Lehmann's bounds on two ¹Σ⁺ levels of NeC¹⁴⁺ at R = 1 bohr

Two electrons move in the continuum around fixed nuclei: Ne and C are a distance R apart, where R = 1. In atomic units Ĥ = h₁ + h₂ + 1/r₁₂, with h = −∇²/2 − 10/r_Ne − 6/r_C. Energies omit the nuclear repulsion, 60/1 = 60. The point group is C∞v, of whose rotations about the z axis only multiples of 45° are used to sort the states. In the sector ¹Σ⁺ (totally symmetric), the levels are E₀ ≤ E₁ ≤ …, with each multiplet counted once. Enclose the lowest few together.

Energy bounds are rounded outwards (lower ones and ρ down, upper ones up), and certified gaps are rounded up. The height above E₀ and its percentage come from the printed bounds.

The states of h below −8.4 are counted by the eigenvalues above 1 of its Birman–Schwinger kernel. Expanding that in 1300 Sturmians, with a bound on the rest, shows that eigenvalue number 19 is at most 0.955, so there are only 18: 8×σ + 4×π + δ. Gaussian orbitals |i⟩ approximate those, and 2×π + 4×σ more allow for correlation. Bounds on their residuals prove h ≥ Σ eᵢ|i⟩⟨i| − 8.4(1 − P), where P projects on all 26. These are the main ones used below, with their radius about the centre of charge, their mean inverse distance from each kind of centre (which shows where they sit) and their e:

orbital | √⟨r²⟩ | ⟨1/r_Ne⟩ | ⟨1/r_C⟩ | e
1σ | 0.411 | 10.00 | 1.00 | −56.018
2σ | 0.652 | 1.07 | 5.82 | −28.238
3σ | 0.496 | 2.47 | 1.85 | −19.829
4σ | 0.82 | 2.59 | 0.78 | −17.108
5σ | 1.1 | 0.93 | 1.56 | −11.769
6σ | 0.84 | 1.57 | 1.75 | −10.547
7σ | 1.2 | 1.09 | 1.22 | −9.679

Without repulsion a configuration has its bare energy, the sum of its e. A state with an electron outside P is only known to lie above −56.018 − 8.4 = −64.418, a ceiling on every bound from these orbitals. Bazley's projection restores part of the repulsion: by Cauchy–Schwarz, 1/r₁₂ is at least the operator that is (Q r₁₂ Q)⁻¹ on a set Q of configurations and 0 elsewhere, so that replacement lowers every level.

Alone in Q, a configuration is lifted by 1/⟨r₁₂⟩, which is less than its true ⟨1/r₁₂⟩, while the others stay at their bare energies. The lowest few are:

sector | configuration | bare | ⟨r₁₂⟩ | bare + 1/⟨r₁₂⟩ | ⟨1/r₁₂⟩
¹Σ⁺ | (1σ)² | −56.018 − 56.018 = −112.036 | 0.2188 | −107.47 | 6.25
¹Σ⁺ | 1σ 2σ | −56.018 − 28.238 = −84.256 | 0.9899 | −83.25 | 1.08
¹Σ⁺ | 1σ 3σ | −56.018 − 19.829 = −75.847 | 0.5763 | −74.11 | 2.45
¹Σ⁺ | 1σ 4σ | −56.018 − 17.108 = −73.126 | 0.5536 | −71.32 | 2.52
¹Σ⁺ | 1σ 5σ | −56.018 − 11.769 = −67.787 | 1.276 | −67.00 | 0.923
¹Σ⁺ | 1σ 6σ | −56.018 − 10.547 = −66.565 | 0.9114 | −65.47 | 1.57
¹Σ⁺ | 1σ 7σ | −56.018 − 9.679 = −65.697 | 1.240 | −64.89 | 1.07

That projection supplies a ρ ≤ Eₙ. Take the lowest n Ritz functions ψ of K correlated Gaussians, with upper bounds λ and residuals r = (Ĥ − λ)ψ. If their matrix of (Ĥ − x)(Ĥ − ρ) has k negative eigenvalues, then at least k levels lie between x and ρ, so Eₙ₋ₖ > x. That is Lehmann's bound. Even with half its kinetic energy, h is certified to stay above −119. So with T the electrons' kinetic energy and any s > 0, Ĥ + c ≥ (T + s)/2 for c = 238 + s/2. Dividing the product by Ĥ + c gives a weighted bound, in which (ρ + c)μ takes the place of ‖r‖² when x is near λ, for a certified μ ≥ 2⟨r|(T + s)⁻¹|r⟩. For comparison, "one by one" estimates the gap from applying that to single functions from the top down, each taking as its ρ the better of the result for the level above and Bazley's bound on it.

¹Σ⁺ has 12·13/2 (σ⊗σ) + 6·7/2 (π⊗π) + 1·2/2 (δ⊗δ) = 100 configurations. With Q made from the lowest orbitals:

orbitals | size of Q | E₀ ≥ | E₁ ≥ | E₂ ≥
1 | 1 | −107.467 | −84.256 | −75.847
2 | 3 | −107.465 | −83.245 | −75.847
3 | 6 | −107.397 | −83.219 | −74.025
5 | 7 | −107.388 | −83.218 | −74.017
8 | 13 | −107.306 | −83.216 | −74.010
12 | 25 | −107.285 | −83.208 | −73.916
18 | 47 | −107.249 | −83.207 | −73.882
22 | 71 | −107.181 | −83.197 | −73.790
26 | 100 | −106.611 | −83.193 | −73.638

Take n = 2, ρ = −73.64, s = 50 and c = 263. In brackets is each Ritz value's gap to its weighted lower bound, with both rounded outwards:

K | λ₀ | λ₁ | seconds
8 | −105.121 (9.445) | −82.373 (27.156) | 0.4
16 | −105.875 (0.792) | −83.001 (6.628) | 0.8
32 | −105.918 (0.131) | −83.159 (0.769) | 1.6
64 | −105.9264 (0.0071) | −83.175 (0.060) | 4.5
128 | −105.92688 (0.00060) | −83.1764 (0.0027) | 10
256 | −105.926916 (0.000060) | −83.17652 (0.00056) | 35

At K = 256, the certified gaps compare with the estimates from the matrix's diagonal alone:

level | ‖r‖²/(ρ − λ) | unweighted gap | μ(ρ + c)/(ρ − λ) | weighted gap | one by one
E₀ | 50.6/32.286916 ≈ 1.6 | 1.6 | 1.01×10⁻⁵·189.36/32.286916 ≈ 5.9×10⁻⁵ | 0.000060 | 8.0×10⁻⁵
E₁ | 38.3/9.53652 ≈ 4.0 | 4.1 | 2.74×10⁻⁵·189.36/9.53652 ≈ 0.00054 | 0.00056 | 0.00054

level | leading configurations (uncertified) | best enclosure | height above E₀
E₀ | (1σ)² over 99% | [−105.926976, −105.926916] | —
E₁ | 1σ 2σ over 99% | [−83.17708, −83.17652] | [22.749836, 22.750456] (±0.0014%)